H₄³⁺ as an irregular planar cluster: a two-sided bound from Temple's inequality, with the next level bounded by Sturmians

An electron moves around these fixed nuclei, with positions (x, y, z) in bohr:
  1: charge 1 at (−2.4, −0.5, 0)
  2: charge 1 at (0.3, −0.8, 0)
  3: charge 1 at (−0.2, 1.6, 0)
  4: charge 1 at (2.3, −0.3, 0)
E is the ground-state energy. In atomic units, without the constant repulsion between the nuclei, H = −∇²/2 + V, where V is the sum over the nuclei of −(charge)/(distance from the nucleus). Write Δ for ∇².
A variational calculation with many Gaussians gives E ≈ −1.8370 (computed). It guides the search, but the proof does not rely on it. The task is to bound E from both sides, without a basis set. Proved bounds are rounded outwards at each step, and the window comes from the printed bounds.

Let E₁ be the next level among states that are even in z, as the lowest one is. On these states (H − E)(H − E₁) ≥ 0, as no level lies between. For a trial state with mean ⟨H⟩ < E₁ and variance σ² = ⟨H²⟩ − ⟨H⟩², that gives
  ⟨H⟩ − σ²/(E₁ − ⟨H⟩) ≤ E ≤ ⟨H⟩ (Temple's inequality).
E₁ may be replaced by a proved lower bound that is still above ⟨H⟩, but not by a variational estimate, which is too high. So first bound E₁ from below.

Let T = (k² − ∇²)/2. By the Birman–Schwinger principle, H has as many levels below −k²/2 as −kT⁻¹V has eigenvalues above k. For one nucleus of charge Z, that operator's eigenvalues are Z/n, and its eigenfunctions are the Sturmians of shell n, which are hydrogen-like orbitals that all have the exponent k. Keep the shells n ≤ N on each nucleus, and raise its other eigenvalues to Z/(N + 1). In the inner product ⟨f|T|g⟩, that gives
  −kT⁻¹V ≤ C + F,
where the number C is the sum of Z/(N + 1) over the nuclei, and F is the sum of Z(1/n − 1/(N + 1)) times the projection on each shell that is kept. F has finite rank, so its eigenvalues are those of a small matrix of the Sturmians' overlaps. These are polynomials times exponentials, such as (1 + kR) exp(−kR) for two 1s Sturmians a distance R apart. If C plus F's second largest eigenvalue on these states is at most k, then E₁ ≥ −k²/2. Here are the smallest such k, rounded up, as shells are added:
  N | size of the matrix | C | k | F's two largest eigenvalues | −k²/2, rounded down
  1 | 4 | 2.000 | 2.51 | 0.520, 0.501 | −3.151
  2 | 16 | 1.333 | 2.02 | 0.767, 0.679 | −2.041
  3 | 40 | 1.000 | 1.83 | 1.022, 0.821 | −1.675
At k = 1.83, the condition was verified in interval arithmetic, which proves E₁ ≥ −1.675.

Terms that are alike share a coefficient, and are written as sums:
  Σ is over all the nuclei
  Σ_A is over nucleus 1
  Σ_B is over nucleus 2
  Σ_D is over nucleus 4
  Σ_K is over the pair (2, 4), 2.1 apart
  Σ_L is over the pair (2, 3), 2.5 apart
  Σ_M is over the pair (1, 2), 2.7 apart
  Σ_N is over the pair (1, 3), 3.0 apart
  Σ_O is over the pair (3, 4), 3.1 apart
  Σ_T is over the triple (2, 3, 4)
Inside a sum, a, b and d are the electron's distances from the first, second and third nucleus. So |∇a| = 1 and Δa = 2/a, and c = ∇a·∇b is the cosine of the angle between the directions to the two nuclei. Also r² = x² + y² + z².

Now take ψ = P, with P a combination of Slater-like functions, so that Hψ = VP − ΔP/2. The variance is the mean square of Hψ/ψ − ⟨H⟩, the deviation of the local energy. The tables of regions show where that is large, but do not steer the search. Each round scans a fixed list of functions, with exponents and constants sized from the variational calculation, skipping any that are nearly combinations of those in use. Of the candidates that do not raise ⟨H⟩ too far, it keeps the one that gives the least σ². The others shown are sampled afterwards, favouring a low σ² or ⟨H⟩ but leaving out near-ties with the one kept. These rounds are only computed, and the last state is then treated rigorously.

Using the computed E, draw an exponent at random near 0.9√(−2E), and round it. Start with equal orbitals on all the nuclei, P = Σ(exp(−1.7a)).
Then ⟨H⟩ ≈ −1.606 and σ² ≈ 1.1. As ⟨H⟩ is above −1.675, this gives no lower bound yet.

Round 1. The variance comes from these regions:
  region | probability | share of σ² | mean deviation there
  within 1 of nucleus 1 | 14% | 25% | 0.6
  within 1 of nucleus 2 | 17% | 19% | within ±0.05
  within 1 of nucleus 3 | 14% | 22% | 0.4
  within 1 of nucleus 4 | 15% | 22% | 0.4
  in between | 37% | 12% | −0.5
  over 2 from every nucleus | 3% | under 0.5% | −0.39
Some of the candidates have these Laplacians:
  f = Σ_L((a + b) exp(−0.85a − 0.85b)), Δf = Σ_L((2/a − 1.7(a + b)/a + 2/b − 1.7(a + b)/b − 3.4(1 + c) + 1.445(1 + c)(a + b)) exp(−0.85a − 0.85b)).
  f = Σ_B(a² exp(−1.7a)), Δf = Σ_B((6 − 10.2a + 2.89a²) exp(−1.7a)).
  f = Σ_L(exp(−0.85a − 0.85b)), Δf = Σ_L((−1.7/a − 1.7/b + 1.445(1 + c)) exp(−0.85a − 0.85b)).
  f = Σ_K(exp(−0.85a − 0.85b)), Δf = Σ_K((−1.7/a − 1.7/b + 1.445(1 + c)) exp(−0.85a − 0.85b)).
With the coefficients that minimize σ² for each of the 90 candidates, the results include:
  function | its coefficient | ⟨H⟩ | σ²
  Σ_L((a + b) exp(−0.85a − 0.85b)) | 4.7 | −1.800 | 0.0419
  Σ_B(a² exp(−1.7a)) | 2.1 | −1.697 | 0.226
  Σ_L(exp(−0.85a − 0.85b)) | 24 | −1.763 | 0.0964
  Σ_K(exp(−0.85a − 0.85b)) | 23 | −1.712 | 0.124
Keep Σ_L((a + b) exp(−0.85a − 0.85b)). Rounded, P = Σ(exp(−1.7a)) + 5 Σ_L((a + b) exp(−0.85a − 0.85b)).
Then ⟨H⟩ ≈ −1.799 and σ² ≈ 0.042. Temple's correction is about 0.042/0.12 ≈ 0.35.

Round 2. The variance comes from these regions:
  region | probability | share of σ² | mean deviation there
  within 1 of nucleus 1 | 2% | 18% | within ±0.05
  within 1 of nucleus 2 | 16% | 25% | −0.20
  within 1 of nucleus 3 | 15% | 7% | 0.02
  within 1 of nucleus 4 | 4% | 16% | −0.24
  in between | 55% | 27% | 0.04
  over 2 from every nucleus | 8% | 7% | 0.18
Some of the candidates have these Laplacians:
  f = Σ_M(exp(−0.85a − 1.7b)), Δf = Σ_M((−1.7/a − 3.4/b + 0.7225(5 + 4c)) exp(−0.85a − 1.7b)).
  f = y² exp(−3√(5 + r²)), Δf = (2 + 9r²y²/(5 + r²) + 3r²y²/((5 + r²)√(5 + r²)) − 21y²/√(5 + r²)) exp(−3√(5 + r²)).
  f = Σ_B(a exp(−1.7a)), Δf = Σ_B((2/a − 6.8 + 2.89a) exp(−1.7a)).
  f = Σ_L((a − b)² exp(−0.85a − 0.85b)), Δf = Σ_L((4(a − b)/a − 1.7(a − b)²/a − 4(a − b)/b − 1.7(a − b)²/b + 4(1 − c) + 1.445(1 + c)(a − b)²) exp(−0.85a − 0.85b)).
With the coefficients that minimize σ² for each of the 89 candidates, the results include:
  function | its coefficient | ⟨H⟩ | σ²
  Σ_M(exp(−0.85a − 1.7b)) | 5.3 | −1.805 | 0.0359
  y² exp(−3√(5 + r²)) | no gain (meaning under about 1%)
  Σ_B(a exp(−1.7a)) | −0.18 | −1.798 | 0.0414
  Σ_K(exp(−0.85a − 0.85b)) | 5.3 | −1.823 | 0.0255
  Σ_L((a − b)² exp(−0.85a − 0.85b)) | 1.3 | −1.797 | 0.0290
Keep Σ_K(exp(−0.85a − 0.85b)). Rounded, P = Σ(exp(−1.7a)) + 4 Σ_L((a + b) exp(−0.85a − 0.85b)) + 5 Σ_K(exp(−0.85a − 0.85b)).
Then ⟨H⟩ ≈ −1.823 and σ² ≈ 0.026. Temple's correction is about 0.026/0.15 ≈ 0.17.

Round 3. The variance comes from these regions:
  region | probability | share of σ² | mean deviation there
  within 1 of nucleus 1 | 2% | 31% | 0.1
  within 1 of nucleus 2 | 20% | 27% | −0.12
  within 1 of nucleus 3 | 11% | 5% | within ±0.005
  within 1 of nucleus 4 | 9% | 10% | 0.04
  in between | 52% | 21% | 0.02
  over 2 from every nucleus | 6% | 6% | 0.13
Some of the candidates have these Laplacians:
  f = Σ_L(ab exp(−0.85a − 0.85b)), Δf = Σ_L((2a/b + 2b/a − 1.7a(2 + c) − 1.7b(2 + c) + 2c + 1.445ab(1 + c)) exp(−0.85a − 0.85b)).
  f = Σ_B(exp(−3a)), Δf = Σ_B((9 − 6/a) exp(−3a)).
  f = Σ_L((a² − b²) exp(−3a)), Δf = Σ_L((−18a + 6b²/a + 9a² − 9b² + 12bc) exp(−3a)).
  f = Σ_M((a² − b²) exp(−3a)), Δf = Σ_M((−18a + 6b²/a + 9a² − 9b² + 12bc) exp(−3a)).
With the coefficients that minimize σ² for each of the 88 candidates, the results include:
  function | its coefficient | ⟨H⟩ | σ²
  Σ_L(ab exp(−0.85a − 0.85b)) | −2.9 | −1.8236 | 0.0153
  Σ_B(exp(−3a)) | 0.28 | −1.8238 | 0.0222
  Σ_L((a² − b²) exp(−3a)) | −0.038 | −1.8236 | 0.0229
  Σ_M((a² − b²) exp(−3a)) | 0.042 | −1.8239 | 0.0175
Keep Σ_L(ab exp(−0.85a − 0.85b)). Rounded, P = Σ(exp(−1.7a)) + 9 Σ_L((a + b) exp(−0.85a − 0.85b)) + 7 Σ_K(exp(−0.85a − 0.85b)) − 3 Σ_L(ab exp(−0.85a − 0.85b)).
Then ⟨H⟩ ≈ −1.824 and σ² ≈ 0.016. Temple's correction is about 0.016/0.15 ≈ 0.11.

Round 4. The variance comes from these regions:
  region | probability | share of σ² | mean deviation there
  within 1 of nucleus 1 | 1% | 25% | −0.1
  within 1 of nucleus 2 | 23% | 16% | −0.04
  within 1 of nucleus 3 | 13% | 13% | 0.11
  within 1 of nucleus 4 | 7% | 6% | −0.04
  in between | 52% | 37% | within ±0.005
  over 2 from every nucleus | 4% | 3% | −0.04
Some of the candidates have these Laplacians:
  f = Σ_A(exp(−3a)), Δf = Σ_A((9 − 6/a) exp(−3a)).
  f = Σ_M((a + b) exp(−0.85a − 0.85b)), Δf = Σ_M((2/a − 1.7(a + b)/a + 2/b − 1.7(a + b)/b − 3.4(1 + c) + 1.445(1 + c)(a + b)) exp(−0.85a − 0.85b)).
  f = Σ_N(exp(−1.7a)/(3 + b)), Δf = Σ_N((−3.4/(a(3 + b)) + 2.89/(3 + b) − 2/(b(3 + b)²) + 3.4c/(3 + b)² + 2/(3 + b)³) exp(−1.7a)).
  f = Σ_D(exp(−1.7a)/(1 + a)), Δf = Σ_D((−3.4/(a(1 + a)) + 2.89/(1 + a) − 2/(a(1 + a)²) + 3.4/(1 + a)² + 2/(1 + a)³) exp(−1.7a)).
  f = Σ_D(a exp(−3a)), Δf = Σ_D((2/a − 12 + 9a) exp(−3a)).
With the coefficients that minimize σ² for each of the 87 candidates, the results include:
  function | its coefficient | ⟨H⟩ | σ²
  Σ_A(exp(−3a)) | −0.30 | −1.8251 | 0.0118
  Σ_M((a + b) exp(−0.85a − 0.85b)) | 2.3 | −1.8306 | 0.00853
  Σ_N(exp(−1.7a)/(3 + b)) | −3.0 | −1.8231 | 0.0131
  Σ_D(exp(−1.7a)/(1 + a)) | no gain
  Σ_D(a exp(−3a)) | 0.23 | −1.8239 | 0.0150
Keep Σ_M((a + b) exp(−0.85a − 0.85b)). Rounded, P = Σ(exp(−1.7a)) + 9 Σ_L((a + b) exp(−0.85a − 0.85b)) + 7 Σ_K(exp(−0.85a − 0.85b)) − 3.5 Σ_L(ab exp(−0.85a − 0.85b)) + 2 Σ_M((a + b) exp(−0.85a − 0.85b)).
Then ⟨H⟩ ≈ −1.830 and σ² ≈ 0.0087. Temple's correction is about 0.0087/0.16 ≈ 0.054.

Round 5. The variance comes from these regions:
  region | probability | share of σ² | mean deviation there
  within 1 of nucleus 1 | 2% | 11% | −0.02
  within 1 of nucleus 2 | 23% | 29% | −0.04
  within 1 of nucleus 3 | 12% | 15% | 0.09
  within 1 of nucleus 4 | 6% | 10% | −0.06
  in between | 52% | 30% | 0.01
  over 2 from every nucleus | 5% | 5% | −0.01
Some of the candidates have these Laplacians:
  f = Σ_A(a exp(−6a)), Δf = Σ_A((2/a − 24 + 36a) exp(−6a)).
  f = Σ_K((a − b) exp(−1.7a)), Δf = Σ_K((2/a − 3.4(a − b)/a − 2/b + 3.4(c − 1) + 2.89(a − b)) exp(−1.7a)).
  f = exp(−3√(5 + r²)), Δf = (9r²/(5 + r²) + 3r²/((5 + r²)√(5 + r²)) − 9/√(5 + r²)) exp(−3√(5 + r²)).
With the coefficients that minimize σ² for each of the 86 candidates, the results include:
  function | its coefficient | ⟨H⟩ | σ²
  Σ_A(a exp(−6a)) | no gain
  Σ_K((a − b) exp(−1.7a)) | −0.28 | −1.8325 | 0.00569
  Σ_M(exp(−0.85a − 1.7b)) | 6.9 | −1.8332 | 0.00533
  exp(−3√(5 + r²)) | no gain
Keep Σ_M(exp(−0.85a − 1.7b)). Rounded, P = Σ(exp(−1.7a)) + 8.5 Σ_L((a + b) exp(−0.85a − 0.85b)) + 8 Σ_K(exp(−0.85a − 0.85b)) − 3 Σ_L(ab exp(−0.85a − 0.85b)) + 2 Σ_M((a + b) exp(−0.85a − 0.85b)) + 7 Σ_M(exp(−0.85a − 1.7b)).
Then ⟨H⟩ ≈ −1.833 and σ² ≈ 0.0054. Temple's correction is about 0.0054/0.16 ≈ 0.034.

Round 6. The variance comes from these regions:
  region | probability | share of σ² | mean deviation there
  within 1 of nucleus 1 | 2% | 11% | −0.02
  within 1 of nucleus 2 | 25% | 17% | −0.02
  within 1 of nucleus 3 | 10% | 11% | 0.05
  within 1 of nucleus 4 | 6% | 15% | −0.04
  in between | 52% | 41% | within ±0.005
  over 2 from every nucleus | 5% | 5% | within ±0.005
Some of the candidates have these Laplacians:
  f = Σ_N((a + b)² exp(−0.85a − 0.85b)), Δf = Σ_N((4(a + b)/a − 1.7(a + b)²/a + 4(a + b)/b − 1.7(a + b)²/b + 4(1 + c) − 6.8(1 + c)(a + b) + 1.445(1 + c)(a + b)²) exp(−0.85a − 0.85b)).
  f = Σ_B(a³ exp(−1.7a)), Δf = Σ_B((12a − 13.6a² + 2.89a³) exp(−1.7a)).
  f = Σ_O(exp(−1.7a − 0.85b)), Δf = Σ_O((−3.4/a − 1.7/b + 0.7225(5 + 4c)) exp(−1.7a − 0.85b)).
  f = Σ_K(exp(−1.5a − 1.5b)), Δf = Σ_K((−3/a − 3/b + 4.5 + 4.5c) exp(−1.5a − 1.5b)).
With the coefficients that minimize σ² for each of the 85 candidates, the results include:
  function | its coefficient | ⟨H⟩ | σ²
  Σ_N((a + b)² exp(−0.85a − 0.85b)) | no gain
  Σ_B(a³ exp(−1.7a)) | no gain
  Σ_O(exp(−1.7a − 0.85b)) | no gain
  Σ_K(exp(−1.5a − 1.5b)) | −6.3 | −1.8347 | 0.00421
  Σ_T((a + b + d) exp(−0.57a − 0.57b − 0.57d)) | 1.5 | −1.8346 | 0.00430
Keep Σ_K(exp(−1.5a − 1.5b)). Rounded, P = Σ(exp(−1.7a)) + 8 Σ_L((a + b) exp(−0.85a − 0.85b)) + 10 Σ_K(exp(−0.85a − 0.85b)) − 3 Σ_L(ab exp(−0.85a − 0.85b)) + 2 Σ_M((a + b) exp(−0.85a − 0.85b)) + 7 Σ_M(exp(−0.85a − 1.7b)) − 6 Σ_K(exp(−1.5a − 1.5b)).
Then ⟨H⟩ ≈ −1.834 and σ² ≈ 0.0043. Temple's correction is about 0.0043/0.16 ≈ 0.027.
One more round still finds a gain, but only six rounds were planned, so stop here.

For the last state kept, integration with interval arithmetic on boxes, with separate bounds at the nuclei and far away, gives −1.8352 ≤ ⟨H⟩ ≤ −1.8338 and σ² ≤ 0.00435. Temple's correction is at most 0.00435/0.158 ≤ 0.0276, which proves −1.8628 ≤ E ≤ −1.8338, a window of 0.029.